Three proposed lower bounds for masses 3/2, 1 and 1 and charges −1, −1/2 and 5/4

In the 3D continuum (ħ = 1), three particles with masses 3/2, 1 and 1 and charges −1, −1/2 and 5/4 have
H = p₁²/3 + p₂²/2 + p₃²/2 + 1/(2r₁₂) − 5/(4r₁₃) − 5/(8r₂₃).
E is the bottom of the spectrum at zero total momentum, with no exchange symmetry imposed.
Test these claims.
(a) With reduced masses 0.6 and 1/2, the cross term p₁·p₂ vanishes for s orbitals and the repulsion is positive, so E ≥ −15/32 − 25/256.
(b) p₃² = (p₁ + p₂)² ≤ 2p₁² + 2p₂² decouples the particles, with masses 3/8 and 1/3. Dropping the repulsion, E ≥ −(3/8)·(5/4)²/2 − (1/3)·(5/8)²/2.
(c) Particle 1 has at least −15/32, and screens particle 2's attraction from 5/8 to 1/8, so E ≥ −15/32 − (1/2)·(1/8)²/2.

Final and intermediate bounds are rounded outwards (lower ones down, upper ones up) unless marked otherwise, with their coefficients rounded in the safe direction and the masses around a fixed centre up. The gap comes from the printed bounds.

1. A trial state. Any state's mean energy bounds E from above. Put r₁₂ = x + y, r₁₃ = x + z, r₂₃ = y + z, with volume r₁₂r₁₃r₂₃ dx dy dz. For the weight exp(−αx − βy − γz), let Π = αβγ. In units of 1/Π³, the overlap (the integral of 1) is 2(α + β + γ)(αβ + αγ + βγ) − 4Π, and the integral of 1/r₁₂ is 2α²β² + (α + β + γ)Π. By parts, ψ = e^(−F) has ⟨p²⟩ = ⟨∇²F⟩/2. Take ψ = exp(−r₁₂/2 − 7r₁₃ − r₂₃/2).
ψ² has (α, β, γ) = (15, 2, 15), Π = 450 and overlap 2·32·285 − 4·450 = 16440. 1/r₁₂ gives 2·30² + 14400 = 16200, 1/r₁₃ gives 2·225² + 14400 = 115650 and 1/r₂₃ gives 2·30² + 14400 = 16200.
Then p₁² gives (1/2)·16200 + 7·115650 = 817650, p₂² gives (1/2)·16200 + (1/2)·16200 = 16200 and p₃² gives 7·115650 + (1/2)·16200 = 817650. The kinetic energy is (1/3)·817650 + (1/2)·16200 + (1/2)·817650 = 689475 and the net attraction is −(1/2)·16200 + (5/4)·115650 + (5/8)·16200 = 293175/2.
Multiplying the exponents by λ gives ⟨H⟩ ≤ 41.939λ² − 8.9165λ. At λ ≈ 0.1063, E ≤ −8.9165²/(4·41.939) ≤ −0.4739.

2. A bound that holds. Since p₃² = (p₁ + p₂)² = 0.324p₁² − 81p₂²/169 + (250/169)(0.676p₁ + p₂)², the kinetic energy is at least that of masses 1.01 and 1.93 around a fixed centre. Without 1/(2r₁₂) the ground state is exp(−1.2625r₁₃ − 1.20625r₂₃), at −101/128 − 193/512 = −597/512, and the next level is 579/2048 higher. The bare ground state has ⟨r₁₂⟩ = 3/2.525 + 3/2.4125 − (3·1.2625² + 7·1.2625·1.20625 + 3·1.20625²)/(2·(79/32)³) ≤ 1.774, so by Cauchy–Schwarz 1/(2r₁₂) is at least (1/2)/1.774 times its projector. That lifts this one state and leaves the next level where it is.
E ≥ −597/512 + min((1/2)/1.774, 579/2048) ≥ −0.8842.

3. The claims.
(a) comes to about −0.5664, which the bounds here don't decide. The argument fails. The term p₁·p₂ takes both signs, and a correlated state can make it negative.
(b) comes to −0.3581 (rounded down), and is false: the trial state lies at least 0.1158 below it. That raises the kinetic energy, where a lower bound has to lower it.
(c) comes to −0.4727 (rounded down), and is false: the trial state lies at least 0.0012 below it. By Newton's theorem 1/(2r₂₃) is the most that a spherical cloud can repel, so this is an upper bound.

Result: −0.8842 ≤ E ≤ −0.4739. The gap is 86.6% of the trial state's total binding, 0.4739.